A donor in a square quantum well in a strong magnetic field

A unit charge sits at the origin, and the electron is kept to −0.5 < z < 0.5 by hard walls, with no image forces. In effective atomic units the nonrelativistic electron has H = ½(p + A)² − 500 − 1/r, with A = 500(−y, x, 0), so B = 1000, and the lowest Landau level is at 0. In the 3D continuum, enclose E, the second level with L_z = −2.

Bounds, including those on constants and percentages, are rounded outwards (lower ones down, upper ones up), as are the least and greatest depths. Gaps and percentages come from the printed numbers.

Binding is measured from the empty well's second level, 2π² ≈ 19.739209.

The Landau level n costs 1000n. Let Vₙ(z) be the attraction's element between levels 0 and n. A unit charge at the origin has V₀ = √500·[(3 − 4ζ² + 4ζ⁴)g + 6ζ − 4ζ³]/8, with ζ = √500·|z| and g = √π exp(ζ²) erfc ζ. That peaks at (3/8)√(500π) ≤ 14.87, where (Vₙ/V₀)² = 1/12, 3/128 and 5/512 for n = 1, 2, 3, and falls as 1/|z| − 0.003/|z|³. On n ≥ 1, a computed matrix norm gives 1/r ≤ 0.53n√B, so the attraction and E use at most 0.53/√1000 + 19.740/1000 ≤ 0.037 of those levels' cost. Completing the square on them puts E between the second levels of the 1D wells V₀ and
  W = V₀ + Y/0.963,  Y = Σ Vₙχₙ over all n ≥ 1.
Freezing z gives χₙ = Vₙ/(1000n), and Schur's test allows the smoothed χₙ = (1000n + ½p_z²)⁻¹Vₙ, taken on the whole line. The table's Y is summed from unrounded Vₙ.
z | axial attraction | V₀ | V₁ | V₂ | frozen Y | smoothed Y
0 | ∞ | 14.9 | 4.29 | 2.3 | 0.022 | 0.018
0.02 | 50.0 | 14.0 | 3.63 | 1.7 | 0.015 | 0.013
0.04 | 25.0 | 12.4 | 2.55 | 1.0 | 0.0071 | 0.0072
0.08 | 12.5 | 9.22 | 1.14 | 0.29 | 0.0013 | 0.0016
0.16 | 6.25 | 5.65 | 0.288 | 0.033 | 8.4e-5 | 9.8e-5
0.4 | 2.50 | 2.45 | 0.0252 | 6.2e-4 | 6.3e-7 | 6.6e-7

The nodes of u″ = −q²u, q² = 2(depth + ε), count the levels below ε. Take ε = 14.95 with the frozen W's greatest depth in each step, and ε = 15.73 with V₀'s least. Start from u(0) = 0, by symmetry, and carry q and u′/u unrounded.
z | greatest | q | final u′/u | least | q | final u′/u
0 to 0.07 | 14.9 | 7.73 | 12.9 | 9.9 | 7.16 | 13.1
0.07 to 0.1 | 9.93 | 7.05 | 8.15 | 8.01 | 6.89 | 8.32
0.1 to 0.12 | 8.04 | 6.78 | 6.21 | 7.06 | 6.75 | 6.34
0.12 to 0.15 | 7.08 | 6.64 | 4.10 | 5.94 | 6.58 | 4.21
0.15 to 0.18 | 5.97 | 6.47 | 2.51 | 5.1 | 6.45 | 2.61
0.18 to 0.21 | 5.12 | 6.34 | 1.20 | 4.46 | 6.35 | 1.28
0.21 to 0.23 | 4.48 | 6.23 | 0.411 | 4.12 | 6.30 | 0.472
0.23 to 0.27 | 4.14 | 6.18 | −1.13 | 3.56 | 6.21 | −1.08
0.27 to 0.31 | 3.58 | 6.09 | −2.77 | 3.12 | 6.14 | −2.74
0.31 to 0.36 | 3.14 | 6.01 | −5.41 | 2.71 | 6.07 | −5.41
0.36 to 0.5 | 2.73 | 5.95 | −14300 | 1.97 | 5.95 | 21500 (after a node)
With 0 and 1 nodes in z > 0, 14.95 ≤ E ≤ 15.73.

With fine steps, and χ₁ to χ_N smoothed and used in the trial f(z)(|0⟩ + Σχₙ|n⟩):
N | lower | upper | gap/binding | seconds
0 | 15.36570 | 15.36620 | 0.011% | 0.2
1 | 15.36569 | 15.36607 | 0.0087% | 0.2
3 | 15.36569 | 15.36606 | 0.0085% | 0.2
Relative gaps use the electron's binding energy at the best upper bound, 4.373149. The adiabatic approximation, which keeps V₀ alone, has its level between 15.36590 and 15.36620. So the fine steps account for a gap of at most 0.0069%, and that approximation misses at most 0.012% of the binding.

The adiabatic state has ⟨V₀⟩ ≈ 4.42 and √⟨z²⟩ ≈ 0.261 (uncertified), and rms distance from the axis √(6/1000) ≈ 0.0775.

Varying B:
B | lower | upper
1000 | 15.36569 | 15.36606
3000 | 15.04917 | 15.04954
7000 | 14.91199 | 14.91238
15000 | 14.83992 | 14.84033
30000 | 14.80112 | 14.80153